Spin- and valley-polarized electrons in graphene's n = 1 Landau level at ν = 2/7 with Thomas–Fermi repulsion: bounds in the thermodynamic limit

Spin- and valley-polarized electrons are restricted to graphene's n = 1 Landau level of the infinite plane, at filling ν = 2/7. In units of the magnetic length ℓ and e²/ℓ, the potential's Fourier transform is 2πf(q)/q with f = q/(1 + q), the level's form factor is F(q) exp(−q²/4) with F = 1 − (1/4) q², and a uniform background cancels the q = 0 term. Bound e, the least energy per particle of a translation-invariant state.

Bounds are rounded outwards (lower ones down, upper ones up). Gaps come from the printed numbers.

A full level has the exchange energy −X, with X = ½∫ f F² exp(−q²/2) dq ≈ 0.13535 (rounded up), and uniform Hartree–Fock has e₀ = −νX ≈ −0.0387. Fourier components b_G of the local filling add Σ b_G² U(G)/(2ν), where U is the direct minus the exchange potential. These periodic states (the crystals are triangular), averaged over translations, bound e from above. Each shows its first shells with |b_G| > 0.002, with U at the unrounded G, and r collects the other shells and the rounding.
Stripes of wave number 1.55, G ≈ 1.55, 3.10, 4.65: e₀ + (7/4)·[2·0.249²·(−0.151) + 2·0.155²·(−0.050) + 2·0.046²·(−0.011) + r] ≤ −0.075, with r ≈ −6×10⁻⁵.
Electron crystal, G ≈ 1.44, 2.49, 2.88: e₀ + (7/4)·[6·0.170²·(−0.145) + 6·0.060²·(−0.093) + 6·0.036²·(−0.063) + r] ≤ −0.0871, with r ≈ −2×10⁻⁵.
Two-electron bubbles, G ≈ 1.02, 1.76, 2.04: e₀ + (7/4)·[6·0.163²·(−0.050) + 6·0.029²·(−0.150) + 6·0.004²·(−0.133) + r] ≤ −0.057, with r ≈ −0.002.
Three-electron bubbles, G ≈ 0.83, 1.44, 1.66: e₀ + (7/4)·[6·0.162²·0.037 + 6·0.024²·(−0.145) + 6·0.009²·(−0.153) + r] ≤ −0.034, with r ≈ −0.003.

The pair projector on relative angular momentum m has the Fourier transform 4π L_m(q²) exp(−q²/2), with Laguerre's L_m. A positive-definite interaction costs at least its Hartree energy less its self-energy, which for that projector is ν − (−1)^m per particle. Pairs with even m don't occur, so their energies can be changed freely, and the others can be lowered. So add any pair energies w_m with w_m ≤ 0 for odd m and P(q) = f F² + 2q Σ w_m L_m(q²) ≥ 0 for q ≥ 0. Then e ≥ −X − (5/7) Σ_even w_m + (9/7) Σ_odd w_m.
With w₀, …, w₂ = −0.0705, −0.0299, 0, Σ w_m L_m(x) = −0.1004 + 0.0299 x, at x = q². An exact root count shows P ≥ 0, with a local minimum of 0.00051 at q ≈ 1.67. So e ≥ −0.13535 + (−5/7)·(−0.0705) + (9/7)·(−0.0299) ≥ −0.1235.
With w₀, …, w₄ = −0.1402, −0.0605, −0.027, −0.0037, 0, Σ w_m L_m(x) = −0.2314 + 0.1256 x − 0.0381 x²/2! + 0.0037 x³/3!, at x = q². An exact root count shows P ≥ 0, with local minima of 0.00017 at q ≈ 1.49 and 0.00095 at q ≈ 2.91. So e ≥ −0.13535 + (−5/7)·(−0.1672) + (9/7)·(−0.0642) ≥ −0.0985.

The table gives the best such bound, with w_m to six places, as more m are used, so its rows are separate certificates that can beat the more coarsely rounded working above. It also describes the dual optimum (uncertified): the rings where P = 0, which carry all its structure factor, and its pairs per particle in each channel, which would be 4/7 without correlations.
m ≤ | e ≥ | gap | first rings, q | pairs, m = 1, 3, … | time
0 | −0.1354 | 99.8% | – | – | 30 ms
2 | −0.1234 | 75% | 1.67 | 0 | 0.3 s
4 | −0.0985 | 24% | 1.48, 2.91 | 0, 0 | 0.2 s
6 | −0.0977 | 22% | 1.46, 2.68, 3.83 | 0, 0, 1.07 | 0.2 s
8 | −0.0977 | 22% | 1.46, 2.68, 3.83 | 0, 0, 1.07, 3.00 | 0.2 s
12 | −0.0976 | 22% | 1.45, 2.56, 3.29 | 0, 0, 1.25, 2.13 | 0.2 s
20 | −0.0975 | 21% | 1.44, 2.31, 2.86 | 0, 0, 1.37, 1.78 | 0.8 s
32 | −0.0975 | 21% | 1.44, 2.28, 2.80 | 0, 0, 1.37, 1.78 | 1 s
So −0.0975 ≤ e ≤ −0.0871, with the lower bound from the row m ≤ 20, whose own certificate isn't printed. Gaps are shares of e₀ − (−0.0871) = 0.0484, and include the trial state's error.

Other fillings, with m ≤ 20:
ν | e ≥ | e ≤ | best state tried
1/6 | −0.0639 | −0.0619 | electron crystal
1/4 | −0.0883 | −0.0813 | electron crystal
1/3 | −0.1082 | −0.0927 | electron crystal
2/5 | −0.1200 | −0.0978 | electron crystal
1/2 | −0.1322 | −0.1021 | electron crystal